Anharmonic zero-point energy of FPCl

In dimensionless normal coordinates q ∈ ℝ³, without rotational and Coriolis terms, model FPCl by H = Σωᵢ(pᵢ² + qᵢ²)/2 + V₃ + V₄ + 0.015Σqᵢ⁶, with pᵢ = −i∂ᵢ. In cm⁻¹, ω₁ = 821 (P–F stretch), ω₂ = 518 (P–Cl stretch) and ω₃ = 269 (bend), and

V₃ = −48q₁³ + 11q₁²q₂ − 21q₁q₂q₃ + 12q₁q₃² − 24q₂³ − 11q₂²q₃ − 6.7q₃³,
V₄ = 3.8q₁⁴ − 1.4q₁²q₂² + 4.9q₁²q₂q₃ − 4.3q₁²q₃² + 1.6q₂⁴ + 0.45q₃⁴.

These are the leading terms, rounded, of a fit to B3LYP/def2-TZVPP gradients, and the sextic wall is added by hand. Bound the lowest eigenvalue E. All claims are about this model, not about experiment.

Bounds, including any figure marked "at least", are rounded outwards (lower ones down, upper ones up), and the threshold for t is rounded up. Widths and percentages come from the printed numbers.

The wall is needed. Without it, the potential along q = t(1, 0, 1) is 545t² − 42.7t³ − 0.05t⁴, negative beyond t = 12.6, so a wave packet moved out there has arbitrarily low energy.

The harmonic ground state has energy 804, plus ¾(3.8 + 1.6 + 0.45) + ¼(−1.4 − 4.3) = 2.9625 from V₄ and 0.084375 from the wall. So E ≤ 807.046875. At second order, V₃'s mean slopes lower this by 66²/1642 + 30.5²/1036 + 15.55²/538 = 4.000, and its three-quantum states by 1.119 (0.702 from q₁³). The result, 801.928, is no bound.

For polynomials Wᵢ(q), ‖(∂ᵢ + Wᵢ)ψ‖² ≥ 0 says that pᵢ² ≥ ∂ᵢWᵢ − Wᵢ². So E ≥ L if the potential plus Σωᵢ(∂ᵢWᵢ − Wᵢ²)/2 − L is a sum of squares. A semidefinite program finds W and a Gram matrix of size 20, which are then made exact and checked. The slack is the distance from L to the best upper bound, 802.015, relative to the 5.03 by which the harmonic state lies above that.

terms in Wᵢ | coefficients | L | slack | time
linear | 12 | 598.8 | 4040% | 100 ms
linear, and qᵢ², qᵢ³ | 18 | 775.1 | 535% | 90 ms
any quadratic (without qᵢ³) | 30 | 746.2 | 1110% | 100 ms
cubic in qᵢ and one other mode | 48 | 794.6 | 147% | 100 ms
any cubic | 60 | 801.76 | 5.1% | 200 ms

Ritz's method gives E ≤ 803.10 with up to 2 quanta (10 states), 802.018 with up to 4 quanta (35 states) and 802.015 with up to 6 quanta (84 states). Up to 14 quanta change none of these digits.

The last certificate's largest terms are

W₁ ≈ q₁ − 0.058q₁² − 0.055 − 0.012q₂q₃ + 0.008q₃²
W₂ ≈ q₂ − 0.046q₂² − 0.04 − 0.015q₂q₃ − 0.014q₁q₃
W₃ ≈ 0.999q₃ − 0.04 − 0.025q₃² + 0.019q₁q₃ − 0.015q₁q₂

To first order, −48q₁³ calls for 3·(−48)/2463 = −0.058 as the coefficient of q₁² in W₁; the optimum has −0.058. The dual program is a relaxation: it minimizes the energy over moments of q that obey just these inequalities. The next table gives the fall in L when one Wᵢ alone is kept linear, and uncertified moments for linear W / cubic W / the best Ritz state.

mode | loss | ⟨q⟩ | ⟨q²⟩ | ⟨q⁴⟩
1 (821) | 75 | 0.029 / 0.080 / 0.080 | 0.659 / 0.512 / 0.511 | 46.04 / 0.65 / 0.79
2 (518) | 39 | 0.005 / 0.058 / 0.058 | 0.661 / 0.507 / 0.506 | 22.43 / 0.73 / 0.78
3 (269) | 8.5 | 0.065 / 0.058 / 0.058 | 0.836 / 0.506 / 0.506 | 47.40 / 0.77 / 0.77

Of the first row's slack, the second row (one-mode terms) removes 87%, and the fourth (those and pairs of modes) 96%. For this model of FPCl, 801.76 ≤ E ≤ 802.015, a width of 0.032% of E. The harmonic value 804 is too high by at least 1.9, and the second-order one is not excluded. With the wall raised from 0.015, the same methods give [801.97, 802.20] (width 0.23) at 0.045 and [802.38, 802.83] (width 0.45) at 0.15.

Gaps and ratios use the printed bounds unless stated. Intermediate decimals and uncertified values are each rounded from full precision, but the second-order result uses the printed terms. The final lower bound is the row 'any cubic', and needs its whole certificate, not just the terms printed.